Three spin-½ fermions in a tilted box with two barriers, in one dimension

Three spin-½ fermions (ħ = m = 1) move in the continuum between hard walls at x = ±8, in the potential v(x) = χ[−3, −2] + 0.2x + 2χ[2.25, 2.75], where χ is 1 on its interval and 0 elsewhere. They have the Rydberg-dressed repulsion w(r) = 1/[1 + r⁶]. E is the lowest doublet, and E′ the lowest quartet.

Bounds, including those on one-particle levels, are rounded outwards (lower ones down, upper ones up). Gaps come from the printed numbers.

The lowest one-particle levels are:
orbital | free wavenumber | energy to first order in v | certified at least
1 | (1/16)π | 0.019 + 0.194 | −0.963
2 | (1/8)π | 0.077 + 0.172 | −0.409
3 | (3/16)π | 0.173 + 0.007 | 0.064
4 | (1/4)π | 0.308 + 0.208 | 0.332
Dropping w gives E ≥ −2 × 0.963 − 0.409 = −2.335.

A preliminary trial state gives E ≤ −1.48. Bazley's inequality w ≥ P[P(w + c)⁻¹P]⁻¹P − c holds for any projection P and shift c > 0. If P keeps the orbital products with energy under the cutoff −1.48 + 3c, all others stay at or above −1.48, and a finite matrix gives the bound. Projected singly, the pairs in the orbitals (1,1,2), even or odd under exchange, would trade means for harmonic means:
pair | number | ⟨w⟩ | 1/⟨1/(w + 0.05)⟩ − 0.05
(1,1) even | 1 | 0.575 | 0.155
(1,2) odd | 1.5 | 0.325 − 0.212 ≈ 0.113 | 0.025
(1,2) even | 0.5 | 0.325 + 0.212 ≈ 0.537 | 0.115
First order is about −2.335 + 0.575 + 1.5 × 0.113 + 0.5 × 0.537 ≈ −1.322. The cutoff −1.33 keeps four doublets and gives −1.997. The best trial state's main configurations in the first eight orbitals have these uncertified weights.
orbitals | energy | in that matrix's lowest state | in the best trial state
(1,1,2) | −2 × 0.963 − 0.409 = −2.335 | 0.9625 | 0.6717
(1,1,3) | −2 × 0.963 + 0.064 = −1.862 | 0.0153 | 0.2584
(2,2,3) | −2 × 0.409 + 0.064 = −0.754 | left out | 0.0184
(1,2,4) | −0.963 − 0.409 + 0.332 = −1.040 | left out | 0.0148
(1,2,3) | −0.963 − 0.409 + 0.064 = −1.308 | left out | 0.0075
(1,1,4) | −2 × 0.963 + 0.332 = −1.594 | 0.0081 | 0.0045
(1,2,2) | −0.963 − 2 × 0.409 = −1.781 | 0.0141 | 0.0039
all others | – | under 0.0005 | 0.0208

Rayleigh–Ritz gives upper bounds, and gaps are relative to w's effect, 0.840.
c | cutoff | states | lower | upper | gap | time
0.05 | −1.33 | 4 | −2.00 | −1.40 | 71% | 40 ms
0.3 | −0.58 | 15 | −1.66 | −1.45 | 25% | 30 ms
0.7 | 0.62 | 56 | −1.538 | −1.483 | 6.5% | 40 ms
1.5 | 3.02 | 268 | −1.5033 | −1.4936 | 1.2% | 80 ms
3 | 7.52 | 1123 | −1.4977 | −1.4953 | 0.29% | 1.4 s
So −1.4977 ≤ E ≤ −1.4953. The trial state has ⟨Σw⟩ ≈ 0.605 and largest natural occupations 1.932, 1.005, 0.041, 0.019.

The same method encloses the other state.
state | bound without w | main orbitals and weight | lower | upper | minus E
lowest quartet | −1.308 | (1,2,3), 95% | −1.17806 | −1.17787 | [0.31724, 0.31983]

Other repulsions give:
w | E | E′ − E
0.1/[1 + r⁶] | [−2.23358, −2.23343] | [0.94337, 0.94358]
0.25/[1 + r⁶] | [−2.09087, −2.09020] | [0.82244, 0.82324]
0.5/[1 + r⁶] | [−1.8698, −1.8676] | [0.63308, 0.63561]
1.5/[1 + r⁶] | [−1.2927, −1.2882] | [0.1559, 0.1618]